How much charge puts LiH³⁺'s 3dδ level at −0.78125?

An electron in ℝ³ has H = −½Δ − λ(3/r_A + 1/r_B) in atomic units, with A and B fixed 1.2 apart. 3dδ is the lowest level with axial angular momentum 2. We enclose the coupling λ at which its energy is −0.78125.

Bounds are rounded outwards (lower ones down, upper ones up), and the denominator ⟨P·WP⟩ is rounded down. Gaps come from the printed bounds.

Put ξ = (r_A+r_B)/1.2, η = (r_B−r_A)/1.2 and ψ = (x+iy)²e^(−0.75ξ)P(ξ,η), with AB along z. Times 2r_Ar_B, the equation becomes LP = λWP, with W = 4.8ξ + 2.4η ≥ 2.4 and
LP = −(ξ²−1)(P_ξξ − 1.5P_ξ) − 6ξ(P_ξ − 0.75P) − (1−η²)(P_ηη − 0.5625P) + 6ηP_η.
L is symmetric for the weight [(ξ²−1)(1−η²)]²e^(−1.5ξ), under which ξ and η are independent, with ⟨ξ⟩ = 145/39, ⟨ξ²⟩ = 619/39, ⟨ξ³⟩ = 9023/117, ⟨ξ⁴⟩ = 148199/351, ⟨η²⟩ = 1/7, ⟨η⁴⟩ = 1/21, ⟨η⁶⟩ = 5/231 and ⟨η⁸⟩ = 5/429.

λ is the lowest eigenvalue of this problem, and Temple's bound needs a floor ρ under the second. The values of 1/λ are the eigenvalues of the attraction relative to −½Δ + 0.78125. For one charge Z they are (4/5)Z times 1/3 (once), 1/4, 1/5, …, from hydrogen's levels at m = 2. By Weyl's inequality, the sum's second is at most A's second plus B's first. So 1/λ₂ ≤ (12/5)(1/4) + (4/5)(1/3), and ρ = 15/13 will do. Adding the two top ones already gives λ ≥ 15/16.

L acts as
L(1) = 0.5625 + 4.5ξ − 0.5625η²,
L(η) = 6.5625η + 4.5ξη − 0.5625η³,
L(η²) = −2 + 14.5625η² + 4.5ξη² − 0.5625η⁴,
L(ξ) = −1.5 − 5.4375ξ + 6ξ² − 0.5625ξη²,
so P = 59 + ξ + 23η + 6η² has LP = 19.6875 + 260.0625ξ + 150.9375η + 6ξ² + 103.5ξη + 54.1875η² + 26.4375ξη² − 12.9375η³ − 3.375η⁴ and WP = 283.2ξ + 141.6η + 4.8ξ² + 112.8ξη + 55.2η² + 28.8ξη² + 14.4η³.
Then ⟨P·LP⟩/⟨P·WP⟩ ≈ 72571.17/75817.98, the mean, is between 0.95717 and 0.95718, so λ ≤ 0.95718. The residual f = LP − 0.96WP is
19.6875 − 11.8095ξ + 15.0015η + 1.392ξ² − 4.788ξη + 1.1955η² − 1.2105ξη² − 26.7615η³ − 3.375η⁴.
Averaged over η, f² is about 397.44 − 480.33ξ + 201.73ξ² − 33.359ξ³ + 1.9377ξ⁴, and its exact coefficients give ⟨f²⟩ ≤ 59.0. The variance is at most ⟨f²/W⟩/⟨P·WP⟩, and W ≥ 2.4 puts that under 59.0/(2.4×75817.98) ≤ 0.000325. Temple's bound, mean − variance/(ρ − mean), is λ ≥ 0.95717 − 0.000325/(15/13 − 0.95718) ≥ 0.9555.

Goerisch's device recovers what W ≥ 2.4 wastes: for any polynomial w, ⟨f²/W⟩ ≤ 2⟨fw⟩ − ⟨Ww²⟩ + ⟨(f−Ww)²⟩/2.4. From 24.6 at w = 0, the best w of degrees (0,1) in ξ and η gives 12.7 (λ ≥ 0.95631), (1,2) gives 7.76 (λ ≥ 0.95664), (1,4) gives 6.40 (λ ≥ 0.95674), (2,6) gives 3.64 (λ ≥ 0.95692) and (4,8) gives 2.74 (λ ≥ 0.95698).

At w = 0, dropping any term but the 59 from 59 + ξ + 23η + 6η² leaves [0.865, 0.965] without 23η, [0.9500, 0.9574] without 6η² and [0.9540, 0.9573] without ξ.

Lehmann's method maximizes Temple's bound over all P of given degrees in ξ and η, still with ρ = 15/13. The small w has the same degrees as P, and the large w, which the gap refers to, one more in ξ and two more in η. Each row raises whichever degree turns out to help more.
degrees | λ ≥ (small w) | λ ≥ (large w) | λ ≤ | gap/λ | time
(0,0) | 0.866 | 0.945 | 0.965 | 2.1% | 2 ms
(0,1) | 0.9501 | 0.9557 | 0.9575 | 0.19% | 3 ms
(0,2) | 0.95529 | 0.95663 | 0.95728 | 0.068% | 4 ms
(1,2) | 0.95672 | 0.95699 | 0.95714 | 0.016% | 10 ms
(2,2) | 0.956940 | 0.957069 | 0.957120 | 0.0053% | 20 ms
(3,2) | 0.956989 | 0.957088 | 0.957119 | 0.0032% | 40 ms
(3,3) | 0.9570948 | 0.9571063 | 0.9571156 | 0.00097% | 60 ms
(4,3) | 0.9571078 | 0.9571120 | 0.9571153 | 0.00034% | 80 ms
(5,3) | 0.9571117 | 0.9571138 | 0.9571152 | 0.00015% | 0.1 s

By scaling, charges 3 and 1 at the distance 1.2λ have the energy (−0.78125)/λ². By the virial theorem, distance times energy falls as they part, so LiH³⁺ at 1.2 has 3dδ below (−0.78125)/0.957116 ≤ −0.8162.